Handy–Bessis bounds for the well x⁶ − 0.25x³ − 3x

A particle on the whole line has H = ½p² + V, with V = x⁶ − 0.25x³ − 3x and ħ = m = 1. Bound the lowest level, E₀.

Bounds, including derived ones, are rounded outwards (lower ones down, upper ones up). Widths come from the printed numbers.

The lowest state has no node, so μₜ = ∫xᵗψ dx are the moments of a positive measure. For a test function h, (H − E)h = R with
  R = −0.5h″ + (x⁶ − 0.25x³ − 3x − E)h.
At E = E₀, ∫Rψ dx = 0. Taking h = xᵗ gives
  μₜ₊₆ − 0.25μₜ₊₃ − 3μₜ₊₁ − Eμₜ − 0.5t(t − 1)μₜ₋₂ = 0
With μ₀ = 1, in terms of E, μ₁, μ₂, μ₃, μ₄ and μ₅,
  μ₆ = E + 3μ₁ + 0.25μ₃
  μ₇ = Eμ₁ + 3μ₂ + 0.25μ₄
  μ₈ = 1 + Eμ₂ + 3μ₃ + 0.25μ₅
  μ₉ = (4E + 60μ₁ + μ₃ + 16Eμ₃ + 48μ₄)/16

Their Hankel matrix must be positive. For instance,
  μ₄μ₆ − μ₅² = Eμ₄ + 3μ₁μ₄ + 0.25μ₃μ₄ − μ₅² ≥ 0
  μ₆μ₈ − μ₇² = (16E + 48μ₁ + 16E²μ₂ + 4μ₃ + 48Eμ₃ + 4Eμ₅ − 16E²μ₁² − 48Eμ₁μ₂ + 144μ₁μ₃ − 8Eμ₁μ₄ + 12μ₁μ₅ − 144μ₂² + 4Eμ₂μ₃ − 24μ₂μ₄ + 12μ₃² + μ₃μ₅ − μ₄²)/16 ≥ 0
Where that fails, some h has R > 0, which the integral above forbids at E₀. At E = −1.5,
  h = x⁴ − 3x³ + x² + x + 2.3
  h″ = 12x² − 18x + 2
  R = x¹⁰ − 3x⁹ + x⁸ + 0.75x⁷ + 3.05x⁶ − 3.25x⁵ + 10.25x⁴ − 8.075x³ − 7.5x² + 3.6x + 2.45
R is positive, with minimum 0.13 at x ≈ 0.916. As h > 0 too, the local energy E + R/h exceeds E, and E₀ > −1.5 (Barta).
At E = −0.2,
  h = x⁸ − x⁷ − 5x⁶ + 12x⁴ + 9x³ − 5x² − 17x − 8.6
  h″ = 56x⁶ − 42x⁵ − 150x⁴ + 144x² + 54x − 10
  R = x¹⁴ − x¹³ − 5x¹² − 0.25x¹¹ + 12.25x¹⁰ + 7.25x⁹ − 1.8x⁸ − 5.2x⁷ − 39.85x⁶ − 13.75x⁵ + 54.65x⁴ + 18.95x³ − 22x² − 4.6x + 3.28
R is positive, with minimum 0.12 at x ≈ 0.456. Here h changes sign at x ≈ −0.680 and 1.66. Kept only where h < 0, so that hR < 0, the test function is a trial state of energy below E, so E₀ < −0.2.
The table has the best bounds found as more moments are used, each with an exactly checked h. Diagonalization guides the search for E. The interval's width is relative to the first excitation energy, E₁ − E₀ ≈ 2.87.

moments up to | matrix size | E₀ | width | seconds
x⁶ | 4 | ≥ −2.4 | — | 0.01
x⁸ | 5 | ≥ −2.4 | — | 0.01
x¹⁰ | 6 | ≥ −1.4 | — | 0.02
x¹² | 7 | [−0.82, 0.8] | 0.56 | 0.02
x¹⁴ | 8 | [−0.81, −0.27] | 0.19 | 0.03
x¹⁶ | 9 | [−0.57, −0.30] | 0.094 | 0.03
x²⁰ | 11 | [−0.481, −0.437] | 0.015 | 0.05
x²⁴ | 13 | [−0.4519, −0.4449] | 0.0024 | 0.07
x²⁸ | 15 | [−0.4503, −0.4492] | 3.8×10⁻⁴ | 0.1
x³² | 17 | [−0.44990, −0.449749] | 5.3×10⁻⁵ | 0.1
x⁴⁰ | 21 | [−0.4497940, −0.4497909] | 1.1×10⁻⁶ | 0.3

Any positive factor may multiply both the measure and the test function, which changes the recursion. With moments up to x¹⁶, and factors scaled to the diagonalized state's size:

factor | E₀ | width
exp(−0.2x²) | [−0.58, −0.37] | 0.073
exp(−0.5x²) | [−0.56, −0.411] | 0.052
exp(−x²) | [−0.486, −0.38] | 0.037
exp(−0.1x⁴) | [−0.492, −0.430] | 0.022
exp(−0.2x⁴) | [−0.459, −0.4449] | 0.0049
exp(−0.6x⁴) | ≤ −0.437 | —

With the factor exp(−0.2x⁴),
  R = −0.5h″ + 0.8x³h′ + (0.68x⁶ − 0.25x³ + 1.2x² − 3x − E)h
  0.68μₜ₊₆ − 0.25μₜ₊₃ + 0.4(2t + 3)μₜ₊₂ − 3μₜ₊₁ − Eμₜ − 0.5t(t − 1)μₜ₋₂ = 0
At E = −0.48,
  h = x⁶ + x⁵ − 5x⁴ − 8x³ + 4.6x² + 16.5x + 10.65
  h′ = 6x⁵ + 5x⁴ − 20x³ − 24x² + 9.2x + 16.5
  h″ = 30x⁴ + 20x³ − 60x² − 48x + 9.2
  R = 0.68x¹² + 0.68x¹¹ − 3.4x¹⁰ − 5.69x⁹ + 8.878x⁸ + 14.67x⁷ − 15.278x⁶ − 14.47x⁵ + 15.355x⁴ + 2.6975x³ − 4.512x² − 0.03x + 0.512
R is positive, with minimum 0.060 at x ≈ 0.877. Also h > 0, so E₀ > −0.48.
At E = −0.43,
  h = x⁸ − 11x⁶ − 7x⁵ + 41x⁴ + 56x³ − 32x² − 118.5x − 73.8
  h′ = 8x⁷ − 66x⁵ − 35x⁴ + 164x³ + 168x² − 64x − 118.5
  h″ = 56x⁶ − 330x⁴ − 140x³ + 492x² + 336x − 64
  R = 0.68x¹⁴ − 7.48x¹² − 5.01x¹¹ + 35.48x¹⁰ + 37.83x⁹ − 85.58x⁸ − 94.23x⁷ + 104.486x⁶ + 83.59x⁵ − 45.345x⁴ − 28.47x³ + 7.18x² + 2.445x + 0.266
R is positive, with minimum 0.095 at x ≈ 0.556. Here h changes sign at x ≈ −1.23 and 2.08, so E₀ < −0.43.

moments up to | E₀ with this factor | width | seconds
x⁶ | ≥ −1.6 | — | 0.01
x⁸ | [−1.5, 3.4] | 1.7 | 0.02
x¹⁰ | [−0.92, 0.2] | 0.39 | 0.02
x¹² | [−0.470, −0.26] | 0.073 | 0.02
x¹⁴ | [−0.462, −0.437] | 0.0087 | 0.03
x¹⁶ | [−0.459, −0.4449] | 0.0049 | 0.04
x²⁰ | [−0.4505, −0.4489] | 5.6×10⁻⁴ | 0.06
x²⁴ | [−0.449825, −0.449770] | 1.9×10⁻⁵ | 0.09
x²⁸ | [−0.4497971, −0.4497888] | 2.9×10⁻⁶ | 0.1
x³² | [−0.44979261, −0.44979212] | 1.7×10⁻⁷ | 0.2

E₀ is concave in the coefficient of x⁶ in V, with slope ⟨x⁶⟩. The same method gives E₀ ≥ −0.4837052 at 0.95 and E₀ ≥ −0.4178723 at 1.05. The chords to E₀ ≤ −0.44979212 at 1 put ⟨x⁶⟩ in [0.638, 0.679], and diagonalization gives 0.658.

Perturbation theory about the oscillator 2x², whose lowest state is exp(−x²), multiplies that state by 1 + h₁ + h₂ + …, with
  h₁ = (300x + 51x² + 8x³ − 30x⁴ − 16x⁶)/192
  h₂ = (−131040x + 3796065x² + 269640x³ + 545055x⁴ − 847392x⁵ + 103460x⁶ − 364320x⁷ + 70140x⁸ − 8960x⁹ + 49728x¹⁰ + 8960x¹²)/2580480
Its partial sums, of the terms as rounded, compare with the best bounds on E₀ as follows.

order | energy term | sum | (sum − nearer bound)/(E₁ − E₀)
0 and 1 | 47/64 ≈ 0.734 | 0.734 | 0.41
2 | −12051/8192 ≈ −1.471 | −0.737 | −0.10
3 | ≈ 1.893 | 1.156 | 0.56
4 | ≈ −20.244 | −19.088 | −6.5
5 | ≈ 330.534 | 311.446 | 110

Let E* be the lowest level for V = x⁶ − 0.25x³ − 1.5x. With test functions exp(−0.2x⁴) h,
  R = −0.5h″ + 0.8x³h′ + (0.68x⁶ − 0.25x³ + 1.2x² − 1.5x − E)h
  0.68μₜ₊₆ − 0.25μₜ₊₃ + 0.4(2t + 3)μₜ₊₂ − 1.5μₜ₊₁ − Eμₜ − 0.5t(t − 1)μₜ₋₂ = 0
  μ₆ = (100E + 150μ₁ − 120μ₂ + 25μ₃)/68
  μ₇ = (100Eμ₁ + 150μ₂ − 200μ₃ + 25μ₄)/68
  μ₈ = (100 + 100Eμ₂ + 150μ₃ − 280μ₄ + 25μ₅)/68
At E = 0.25,
  h = x⁶ + 6x⁵ + 3x⁴ − 50x³ − 36x² + 83x + 110
  h′ = 6x⁵ + 30x⁴ + 12x³ − 150x² − 72x + 83
  h″ = 30x⁴ + 120x³ + 36x² − 300x − 72
  R = 0.68x¹² + 4.08x¹¹ + 2.04x¹⁰ − 34.25x⁹ − 19.98x⁸ + 85.39x⁷ + 91.25x⁶ − 177x⁵ − 62.3x⁴ + 145x³ − 1.5x² − 35.75x + 8.5
R is positive, with minimum 0.31 at x ≈ 0.384. Also h > 0, so E* > 0.25.
At E = 0.4,
  h = x⁶ − 5x⁵ + 19x³ + 12.2x² − 31.7x − 31.53
  h′ = 6x⁵ − 25x⁴ + 57x² + 24.4x − 31.7
  h″ = 30x⁴ − 100x³ + 114x + 24.4
  R = 0.68x¹² − 3.4x¹¹ + 12.67x⁹ + 15.546x⁸ − 49.056x⁷ − 19.0904x⁶ + 67.35x⁵ − 1.415x⁴ − 31.4175x³ + 4.834x² + 2.975x + 0.412
R is positive, with minimum 0.056 at x ≈ 0.845. Here h changes sign at x ≈ −1.02 and 1.77, so E* < 0.4.
Moments up to x³² put E* in [0.3267471, 0.32674793], and E* − E₀ in [0.77653922, 0.77654054].